⁴⁷V in the f7/2–p3/2 shell model with a Gaussian force, spin 5/2

⁴⁷V is modelled as three protons and four neutrons outside an inert ⁴⁰Ca core, in the finite basis of the orbits 0f7/2 and 1p3/2 at ε = 0 and 2.1 MeV. They interact only through the force v exp(−r₁₂²/(0.6 b)²), for oscillator orbitals of length b, with v = −72, −48, 24 and 120 MeV in triplet-even, singlet-even, triplet-odd and singlet-odd states. Bound E, the lowest of the 975 levels with spin I = 5/2.

Bounds are rounded outwards (lower ones down, upper ones up). Gaps come from the printed numbers, and each set of other percentages is rounded to sum to 100%, counting any unlisted rest.

Diagonal elements of the interaction V, in MeV:
f7/2–f7/2, J = 0…7: −1.25, −0.13, −0.25, −0.30, −0.12, −0.52, −0.06, −1.36
f7/2–p3/2, J = 2…5: 0.03, −0.53, 0.03, −1.27 (T = 0) and −0.49, 0.07, −0.15, 0.13 (T = 1)
p3/2–p3/2, J = 0…3: −0.98, −0.49, −0.16, −1.24
Between J = 0 pairs in f7/2, p3/2, V ≈ [−1.25, −0.50; −0.50, −0.98].

Average over all determinants of protons (f7/2)³, neutrons (f7/2)⁴. Pair counts times means of the unrounded V, isospin 0 then 1, are 6.75·(−0.795) + 14.25·(−0.154) for f7/2–f7/2. With Σε = 0, this centroid, taken without regard to spin, is −7.56.

H is the sum over 21 pairs of V + (ε₁ + ε₂)/6, whose lowest eigenvalues, with their (J, T), are at least −1.463 (0, 1), −1.360 (7, 0), −1.264 (5, 0) and −0.928 (3, 0). So E ≥ 21·(−1.463) ≥ −30.73. By Sasaki's bound one pair state holds at most (7 − 1)/2 = 3 pairs, so filling the multiplets gives E ≥ 9·(−1.463) + 12·(−1.360) ≥ −29.49.

Minimizing ⟨H⟩ over two-body density matrices that obey necessary conditions gives a lower bound. Coupled to good angular momentum, the matrix has 30 entries, with ⟨I²⟩ = 35/4 (which fixes the spin only on average) and ⟨T²⟩ ≥ 3/4. D, Q and G require ⟨O†O⟩ ≥ 0 for O = aa, a†a† and a†a, and T1 and T2 require ⟨O†O + OO†⟩ ≥ 0 for a†a†a† and a†a†a, in blocks labelled by the rank and isospin of O. Where a row's optimum clearly violates a block not yet imposed, one is named.
conditions | blocks, largest size | E ≥ | gap | violated eigenvalue | time
D | 12, 3 | −27.28 | 485% | G(1, 0): −1.1 | 20 ms
DQ | 24, 3 | −27.28 | 485% | G(1, 0): −1.1 | 30 ms
DG | 28, 4 | −14.11 | 94% | T2(9/2, 1/2): −0.093 | 40 ms
DQG | 40, 4 | −14.11 | 94% | T2(9/2, 1/2): −0.093 | 50 ms
+T1 | 58, 12 | −14.11 | 94% | T2(9/2, 1/2): −0.093 | 90 ms
+T2 | 79, 34 | −12.51 | 47% | – | 0.3 s
From above, diagonalization (8,062 states, 0.8 s) gives −10.93. So −12.51 ≤ E ≤ −10.93 MeV, with the lower bound from the +T2 row, whose own certificate isn't printed. Gaps to that upper bound are shares of 3.37 MeV, the trial state's gain below the centroid.

In the trial state, the DQG certificate's squares make up its gap of 3.18 MeV (G 70%, D 30%). Of its 16 G blocks, these matter most. Listed, from unrounded values, are the lowest eigenvalue at the DQ optimum, the MeV lost if the block is dropped, its squares' value in the trial state, and the main transitions in its leading square.
block | eigenvalue | loss | value | transitions
(5, 0) | −0.82 | 0.75 | 0.71 | 66% p3/2→f7/2, 22% f7/2→f7/2, 12% f7/2→p3/2
(7, 0) | −0.61 | 0.34 | 0.73 | 100% f7/2→f7/2
(3, 0) | −1.06 | 0.19 | 0.17 | 57% p3/2→f7/2, 29% f7/2→f7/2, 9% f7/2→p3/2
(1, 1) | −0.70 | 0.079 | 0.24 | 62% p3/2→p3/2, 38% f7/2→f7/2
(2, 1) | −0.10 | 0.037 | 0.06 | 82% p3/2→f7/2, 11% p3/2→p3/2, 7% f7/2→f7/2
(1, 0) | −1.06 | 0.017 | 0.05 | 99% p3/2→p3/2
(0, 1) | −0.25 | 0.0052 | 0.06 | 76% p3/2→p3/2, 24% f7/2→f7/2

The orbits' occupations (uncertified), and the number of pairs in the fullest J = 0 isotriplet:
optimum | f7/2 | p3/2 | pairs
DQ | 5.31 | 1.69 | 12.58
DQG | 6.27 | 0.73 | 3.06
+T1 | 6.27 | 0.73 | 3.06
+T2 | 6.65 | 0.35 | 2.51
diagonalization | 6.73 | 0.27 | 1.65

The lowest level of each of these spins, with the same H, has these two lower bounds and upper bound:
I | DQG | +T2 | E ≤
1/2 | −14.09 | −12.55 | −9.53
3/2 | −14.10 | −12.54 | −10.86
5/2 | −14.11 | −12.51 | −10.93
7/2 | −14.12 | −12.47 | −11.26
9/2 | −14.11 | −12.41 | −10.35
11/2 | −14.09 | −12.33 | −10.68
13/2 | −14.05 | −12.22 | −10.11
These figures can't order I = 1/2, 3/2, 5/2, 9/2, 11/2 or 13/2 against I = 7/2.